Freezing one spin at a time: a lower bound for a 15-site piece of the square lattice in the Hubbard model

The sites, with one orbital each, lie on a square grid:

 1   2
 3   4   5   6   7
     8       9  10
11  12  13  14  15

The 18 nearest-neighbour bonds are 1–2, 3–4–5–6–7, 9–10, 11–12–13–14–15, 1–3, 2–4, 4–8, 6–9, 7–10, 8–12, 9–14 and 10–15. The Hamiltonian is H = −t Σ hᵢⱼ + Σ εᵢnᵢ + U Σ nᵢ↑nᵢ↓, where hᵢⱼ = Σσ (c†ᵢσ cⱼσ + h.c.) hops along a bond. Here t = 1 and U = 4, so energies are in units of t. The site energy εᵢ is 2 on site 6, and 0 elsewhere.

We bound E₀, the lowest energy of this finite lattice model with 12 electrons, from below using only 15×15 matrices.

Bounds are rounded outwards (lower ones down, upper ones up), unless marked “about”. Gaps and percentages come from the printed numbers.

The one-electron levels are −2.468, −2.288, −1.743, −1.100, −0.738, −0.364, 0 (three times), 0.694, 0.814, 1.583, 2.043, 2.320 and 3.247, so 12 free electrons close a shell below a gap of 0.364. Minimizing the one-body part and the interaction separately gives about −17.40. From above, the best determinant found, which breaks spin symmetry with |n↑ − n↓| up to 0.84, gives −9.301 and a matrix-product state of bond dimension 200 gives E₀ ≤ −10.879, a correlation energy of 1.578.

Every multiplet has a state with six electrons of each spin. Write H = H↑ + H↓, where H↑ has the up spins' one-body terms and half of the interaction. The down electrons don't move in H↑ (a Falicov–Kimball model), so its minimum is found by freezing them on six sites, raising those by 2, and filling the lowest six levels. H↓ has the same minimum. There are 5,005 patterns, in 3,718 symmetry classes, and all were bounded in interval arithmetic in 0.1 s. These are the lowest eight and the highest two. A bond is cut if just one of its ends holds a frozen electron.

frozen on | equivalent patterns | bonds cut | moving electrons there | energy ≥
{2, 3, 6, 9, 11, 15} | 1 | 11 | 0.65 | −6.5795
{2, 3, 5, 6, 7, 11} | 1 | 8 | 0.55 | −6.5675
{2, 3, 6, 7, 8, 11} | 1 | 10 | 0.61 | −6.5526
{2, 3, 5, 6, 9, 11} | 1 | 9 | 0.58 | −6.5472
{2, 3, 5, 6, 11, 13} | 1 | 10 | 0.60 | −6.5460
{2, 3, 6, 8, 11, 13} | 1 | 12 | 0.67 | −6.5414
{2, 3, 6, 8, 9, 11} | 1 | 11 | 0.66 | −6.5278
{2, 3, 5, 6, 8, 11} | 1 | 10 | 0.61 | −6.5259
{1, 4, 5, 10, 12, 14} | 1 | 15 | 1.05 | −5.0261
{4, 5, 8, 10, 12, 14} | 1 | 11 | not unique | −5.0217

With {2, 3, 6, 9, 11, 15} frozen, the filled levels are −2.087, −1.749, −1.456, −0.788, −0.538 and 0.040, and the next is 0.624. Before rounding, the filled levels add up to the table's first energy, so E₀ ≥ 2×(−6.5795) = −13.1590. That closes 65% of the distance from −17.40 to the upper bound and leaves 144% of the correlation energy.

Nothing yet makes the frozen and the moving electrons share one density, as the two spins do at Sᶻ = 0 in any multiplet. Adding Σ wᵢ(nᵢ↑ − nᵢ↓) to H↑ and subtracting it from H↓ leaves H unchanged, and keeps the halves mirror images. A moving electron now pays wᵢ and a frozen one −wᵢ. The table gives mean densities per spin and site for the pattern above, each rounded on its own, and tuned values of w, with w₁ = 0.

equivalent sites | frozen | moving | trial state | w
1 | 0 | 0.75 | 0.46 | 0
2, 3 | 1 | 0.13 | 0.48 | −0.09
4 | 0 | 0.54 | 0.40 | 0.1
5 | 0 | 0.69 | 0.42 | 0
6 | 1 | 0.08 | 0.18 | −0.31
7 | 0 | 0.53 | 0.40 | −0.04
8 | 0 | 0.58 | 0.36 | −0.02
9 | 1 | 0.12 | 0.38 | −0.06
10 | 0 | 0.53 | 0.39 | 0.02
11 | 1 | 0.06 | 0.40 | −0.12
12 | 0 | 0.59 | 0.42 | 0.12
13 | 0 | 0.50 | 0.39 | −0.03
14 | 0 | 0.63 | 0.42 | 0.07
15 | 1 | 0.13 | 0.42 | −0.05

lowest patterns now | bonds cut | filled levels' sum ≥ | Σw over the pattern | energy ≥
{2, 8, 10, 11, 13, 14} | 11 | −6.1115 | −0.17 | −5.9415
{1, 2, 7, 8, 12, 14} | 10 | −5.9011 | 0.04 | −5.9411
{1, 4, 7, 8, 9, 15} | 13 | −6.0105 | −0.07 | −5.9405
{2, 4, 9, 11, 12, 14} | 10 | −5.9203 | 0.02 | −5.9403
{1, 2, 4, 8, 11, 13} | 7 | −6.0993 | −0.16 | −5.9393
{2, 5, 6, 8, 10, 15} | 10 | −6.3889 | −0.45 | −5.9389

So E₀ ≥ 2×(−5.9415) = −11.8830, and the gap shrinks by 56%, to 64% of the correlation energy. For other U and electron numbers N the same steps give:

U | N | a lowest pattern at w = 0 | bonds cut | E₀ ≥ | with tuned w | E₀ ≤ (determinant)
−4 | 12 | {1, 4, 7, 9, 12, 15} | 16 | −33.611 | −33.131 | −30.894
0.5 | 12 | {2, 3, 6, 9, 11, 13} | 11 | −16.602 | −16.244 | −16.127
2 | 12 | {2, 3, 6, 9, 11, 15} | 11 | −14.769 | −13.778 | −12.510
8 | 12 | {2, 3, 5, 6, 7, 11} | 8 | −11.689 | −10.178 | −6.736
16 | 12 | {1, 2, 5, 6, 7, 11} | 6 | −10.824 | −9.275 | −5.781
4 | 6 | {5, 6, 7} | 3 | −12.505 | −11.567 | −10.330
4 | 8 | {5, 6, 11, 15} | 6 | −13.907 | −12.792 | −10.986
4 | 10 | {2, 5, 6, 11, 15} | 8 | −14.193 | −12.745 | −10.478
4 | 14 | {2, 3, 5, 6, 8, 10, 11} | 13 | −11.175 | −10.264 | −7.687
4 | 16 | {1, 2, 3, 4, 6, 10, 12, 14} | 14 | −7.727 | −5.699 | −2.875
4 | 18 | {1, 4, 6, 8, 10, 12, 13, 14, 15} | 12 | −1.307 | 1.010 | 3.670